Sharing out the kinetic energy in H₆⁵⁺ as a piece of the body-centred cubic lattice

Nuclei 1–6, each of charge 1, are fixed at (0,2,0), (1,1,1), (2,0,0), (2,2,0), (2,2,2) and (3,3,1), in units of 1.5/√3. An electron in ℝ³, at distances r₁, …, r₆ from them, has H = −½Δ − 1/r₁ − … − 1/r₆ in atomic units. How well do fragments of fewer than 6 nuclei bound its ground energy E from below?

Bounds are rounded outwards (lower ones down, upper ones up). Gaps, and the percentages of them closed, come from the printed bounds.

The point group Cs makes the sites within {1,3} equivalent. The distances are
site | to 1 | to 2 | to 3 | to 4 | to 5 | to 6
1 | 0 | 1.5 | 2.45 | 1.73 | 2.45 | 2.87
2 | 1.5 | 0 | 1.5 | 1.5 | 1.5 | 2.45
4 | 1.73 | 1.5 | 1.73 | 0 | 1.73 | 1.5
5 | 2.45 | 1.5 | 2.45 | 1.73 | 0 | 1.5
6 | 2.87 | 2.45 | 2.87 | 1.5 | 1.5 | 0

If H is an average of Hamiltonians with charges on fewer sites, E is at least the average of their ground energies, since H's ground state is a trial state for each of these fragments. If each fragment's weight is shared among its images under Cs, it's enough to match the total charges 2 on {1,3}, 1 on {2}, 1 on {4}, 1 on {5} and 1 on {6}. Single atoms do best with charge 6 each and the weights 1/3, 1/6, 1/6, 1/6 and 1/6, which gives E ≥ −18. For more sites, a search with linear programs picks weights, and charges in steps of 0.5. Beyond pairs it skips some sets of sites, favouring the most spread out. Pairs are certified in spheroidal coordinates, larger fragments by Birman–Schwinger.

With nearest-neighbour pairs:
−½Δ − 4/r₁ − 2/r₂ (sites 1.5 apart) ≥ −9.342, weight 1/2
−½Δ − 4/r₄ − 2/r₆ (sites 1.5 apart) ≥ −9.342, weight 1/4
−½Δ − 4/r₅ − 2/r₆ (sites 1.5 apart) ≥ −9.342, weight 1/4
The charges add up: (1/2)(4) = 2 on {1,3}; (1/2)(2) = 1 on {2}; (1/4)(4) = 1 on {4}; (1/4)(4) = 1 on {5}; (1/4)(2) + (1/4)(2) = 1 on {6}. So E ≥ −(1/2)(9.342) − (1/4)(9.342) − (1/4)(9.342) ≥ −9.342.

With all pairs:
−½Δ − 3/r₁ − 3/r₄ (sites 1.73 apart) ≥ −6.425, weight 1/3
−½Δ − 3/r₁ − 3/r₅ (sites 2.45 apart) ≥ −5.764, weight 1/3
−½Δ − 3/r₂ − 3/r₆ (sites 2.45 apart) ≥ −5.764, weight 1/3
The charges add up: (1/3)(3) + (1/3)(3) = 2 on {1,3}; (1/3)(3) = 1 on {2}; (1/3)(3) = 1 on {4}; (1/3)(3) = 1 on {5}; (1/3)(3) = 1 on {6}. So E ≥ −(1/3)(6.425) − (1/3)(5.764) − (1/3)(5.764) ≥ −5.985.

With triples:
−½Δ − 2/r₁ − 2/r₂ − 2/r₆ (sites 1.5, 2.87, 2.45 apart) ≥ −4.438, weight 1/2
−½Δ − 2/r₁ − 2/r₄ − 2/r₅ (sites 1.73, 2.45, 1.73 apart) ≥ −4.555, weight 1/2
The charges add up: (1/2)(2) + (1/2)(2) = 2 on {1,3}; (1/2)(2) = 1 on {2}; (1/2)(2) = 1 on {4}; (1/2)(2) = 1 on {5}; (1/2)(2) = 1 on {6}. So E ≥ −(1/2)(4.438) − (1/2)(4.555) ≥ −4.497.

With quadruples:
−½Δ − 0.5/r₁ − 2/r₂ − 0.5/r₃ − 2/r₆ (sites 1.5, 2.45, 2.87, 1.5, 2.45, 2.87 apart) ≥ −3.531, weight 1/2
−½Δ − 1.5/r₁ − 1.5/r₃ − 2/r₄ − 2/r₅ (sites 2.45, 1.73, 2.45, 1.73, 2.45, 1.73 apart) ≥ −5.061, weight 1/2
The charges add up: (1/2)(1) + (1/2)(3) = 2 on {1,3}; (1/2)(2) = 1 on {2}; (1/2)(2) = 1 on {4}; (1/2)(2) = 1 on {5}; (1/2)(2) = 1 on {6}. So E ≥ −(1/2)(3.531) − (1/2)(5.061) ≥ −4.296.

All 6 nuclei together, with 10 Sturmian shells each, give −3.7870 ≤ E ≤ −3.7808 in 1.5 s. Gaps are measured from −3.7808.
fragments | site sets tried | lower | gap/(−E) | previous gap closed | added time
atoms | 5 | −18 | 376% | – | –
nearest-neighbour pairs | 5 | −9.342 | 147% | 61% | 0.2 s
all pairs | 11 | −5.985 | 58% | 60% | 0.2 s
triples | 9 | −4.497 | 19% | 68% | 5.8 s
quadruples | 7 | −4.296 | 14% | 28% | 19 s

By weight, the chosen pairs are 2.21 apart, against 1.98 over all 15 pairs. Searching again without one pair and its equivalents takes −5.985 to −6.043 for {2,6}, −5.985 for {1,4} and −5.985 for {1,5}. The pair bound lets each fragment choose its own state, with these uncertified moments:
state | ⟨−½Δ⟩ | ⟨1/r⟩ at 1,3 | ⟨1/r⟩ at 2 | ⟨1/r⟩ at 4 | ⟨1/r⟩ at 5 | ⟨1/r⟩ at 6
{1,4}, charges 3, 3 | 4.00 | 1.74 | – | 1.74 | – | –
{1,5}, charges 3, 3 | 4.32 | 1.68 | – | – | 1.68 | –
{2,6}, charges 3, 3 | 4.32 | – | 1.68 | – | – | 1.68
all 6 | 0.90 | 0.639 | 1.01 | 1.01 | 0.780 | 0.605
On average they pay 4.21 of kinetic energy for 10.2 of attraction, where the real state pays 0.90 for 4.7.

The nuclei repel by at least 8.061, so the −5.985 from all pairs, unlike the atoms' bound, puts this geometry above −0.5, the energy of hydrogen and 5 distant bare nuclei.